Band minimum with Rashba spin–orbit coupling and a Zeeman term, in a centred rectangular lattice with plane group cm

A spin-½ particle in the infinite plane has H = p² + 0.6 p₁σy − 0.6 p₂σx + 0.1 σz + V, where p₁ and p₂ are the components of −i∇ along ∇x and across it (on the side of ∇y), and

V = −0.6 C₁ + 0.8 C₂ − 0.8 C₃
C₁ = cos x cos y
C₂ = cos x sin y
C₃ = sin 2y

The coordinates are the phases bᵢ·r of the conventional cell's reciprocal basis, so ∇² = ∂x² + 0.5∂y², with energies in units of ħ²b₁²/2m. Reciprocal vectors G = (h, j) have integer entries with h + j even, and |G|² = h² + 0.5j². Bound its least energy E₁ over all Bloch vectors. Γ is the point k = 0.

Bounds are rounded outwards (lower ones down, upper ones up), and squared distances are rounded up. Percentages come from the printed numbers.

Term by term V ≥ −(0.6×1 + 0.8×1 + 0.8×1) = −2.2, and subdividing the cell proves V ≥ v = −1.09. First bound E₀, the least energy of p² + V, whose eigenfunction is positive and so fully symmetric.

function | t = p² | mean square
f₁ = 1 | 0 | 1
f₂ = cos x cos y | 1.5 | 1/4
f₃ = cos x sin y | 1.5 | 1/4
f₄ = sin 2y | 2 | 1/2
f₅ = cos x cos 3y | 5.5 | 1/4
f₆ = cos x sin 3y | 5.5 | 1/4
f₇ = cos 4y | 8 | 1/2

C₁f₁ = f₂
C₂f₁ = f₃
C₃f₁ = f₄
Vf₁ = −0.6 f₂ + 0.8 f₃ − 0.8 f₄
C₁f₄ = (1/2) f₃ + (1/2) f₆
C₂f₄ = (1/2) f₂ − (1/2) f₅
C₃f₄ = (1/2) f₁ − (1/2) f₇
Vf₄ = −0.4 f₁ + 0.4 f₂ − 0.3 f₃ − 0.4 f₅ − 0.3 f₆ + 0.4 f₇

Orthogonal to f₁ and f₄, p² + V ≥ t + v ≥ 1.5 − 1.09 = 0.41. So E = −0.375 is a lower bound if the Schur complement of p² + V − E on f₁ and f₄ is nonnegative. Each other function lowers that by at most the product of its couplings over t + v − E, which leaves [[a, b], [b, c]], with
a = 0.375 − 0.25/0.785 ≥ 0.0565
c = 1.1875 − 0.0625/0.785 − 0.0625/4.785 − 0.08/7.285 ≥ 1.0838
|b| = |−0.4 + 0.12/0.785| ≤ 0.2472
As a > 0 and ac ≥ b², E₀ ≥ −0.375. From above, f₁ + u f₄ has energy (−0.8 u + u²)/(1 + 0.5 u²), and u = 0.37 gives E₀ ≤ −0.148. More functions give −0.2351 ≤ E₀ ≤ −0.2350.

Without V the least energy is min [p² − √(0.36 p² + 0.01)] = −53/450, so E₁ ≥ −1.208. Multiplying the minimizing spinor plane wave by that eigenfunction gives E₁ ≤ E₀ − 53/450 ≤ −0.352. Completing squares, H = (p₁ + 0.3σy)² + (p₂ − 0.3σx)² − 0.18 + 0.1σz + V. A gauge field, even a matrix one, can't bring the kinetic energy below that of the spinor's modulus, so this diamagnetic inequality gives E₁ ≥ E₀ − 0.18 − 0.1 ≥ −0.516. Or give a share s of p² to the spin terms and the rest to V, and add the two parts' least energies. These rows include the best of s = 0.1, 0.2, …, 0.9:

s | spin part ≥ | lattice part ≥ | E₁ ≥
0.3 | −0.309 | −0.298 | −0.607
0.5 | −0.194 | −0.363 | −0.557
0.7 | −0.149 | −0.469 | −0.618

V's symmetries, with the spin turned to match and time reversed for each reflection, leave 1/2 of the zone, a quadrilateral with corners (3/4, 0), (1/4, 1), (−1/4, 1) and (−3/4, 0). Keep 86 spinor waves, and use H ≥ p² − 0.6 |p| − 1.19 on the rest, with |p| ≥ |G| − max |k|, in a Schur complement at energy 0.6, to get a lower matrix. Cut the domain into cells, and let μ be the lower matrix's least eigenvalue at k, which is at most the lowest band there. For any point c, μ − |k − c|² is concave in k, so its least value at the corners bounds the whole cell. With rounded entries, eight triangles give E₁ ≥ −0.479:

corners | μ there | c | squared distance to c | least difference
(0, 0), (−1/2, 1/2), (−3/4, 0) | −0.364, −0.306, −0.278 | (−0.32, 0) | 0.103, 0.158, 0.185 | −0.467
(0, 0), (−1/4, 1), (−1/2, 1/2) | −0.364, −0.305, −0.306 | (−0.11, 0.45) | 0.114, 0.171, 0.154 | −0.478
(1/4, 1/2), (−1/4, 1), (0, 0) | −0.353, −0.305, −0.364 | (−0.1, 0.45) | 0.124, 0.174, 0.112 | −0.479
(1/4, 1/2), (1/4, 1), (−1/4, 1) | −0.353, −0.278, −0.305 | (0.03, 0.72) | 0.073, 0.088, 0.118 | −0.426
(3/8, 0), (1/4, 1/2), (0, 0) | −0.370, −0.353, −0.364 | (0.2, 0.16) | 0.044, 0.061, 0.053 | −0.417
(1/2, 1/2), (1/4, 1), (1/4, 1/2) | −0.306, −0.278, −0.353 | (0.28, 0.6) | 0.054, 0.081, 0.006 | −0.360
(3/4, 0), (1/4, 1/2), (3/8, 0) | −0.305, −0.353, −0.370 | (0.47, 0.28) | 0.118, 0.073, 0.049 | −0.426
(3/4, 0), (1/2, 1/2), (1/4, 1/2) | −0.305, −0.306, −0.353 | (0.47, 0.28) | 0.118, 0.026, 0.073 | −0.426

Ritz's value at about (0.254, 0.004), found by the bisection below, gives E₁ ≤ −0.377470. The slack is the distance to the best upper bound, as a share of E₀ − E₁ ≈ 0.142. Now bisect the worst cell repeatedly, each half keeping its parent's bound if that is better. Here the corner values and distances aren't rounded.

method | E₁ ≥ | slack | time
diamagnetic | −0.516 | 98% | –
sharing, s = 0.5 | −0.557 | 126% | –
two triangles | −0.854 | 336% | 13 ms
eight triangles | −0.477 | 70% | 79 ms
30 triangles | −0.392 | 10% | 0.3 s
120 triangles | −0.377475 | 0.0035% | 1.3 s

So −0.377475 ≤ E₁ ≤ −0.377470. At Γ the band is at least −0.364, so the minimum isn't there. The spin terms gain between 1.20 and 1.21 times what they do without V. At other couplings:

spin–orbit terms times | E₀ − E₁ | without V | a near-best k
0.5 | [0.106, 0.107] | 0.100 | (0, 0)
1 | [0.142, 0.143] | 0.118 | (0.25, 0.004)
1.5 | [0.294, 0.295] | 0.215 | (0.59, 0)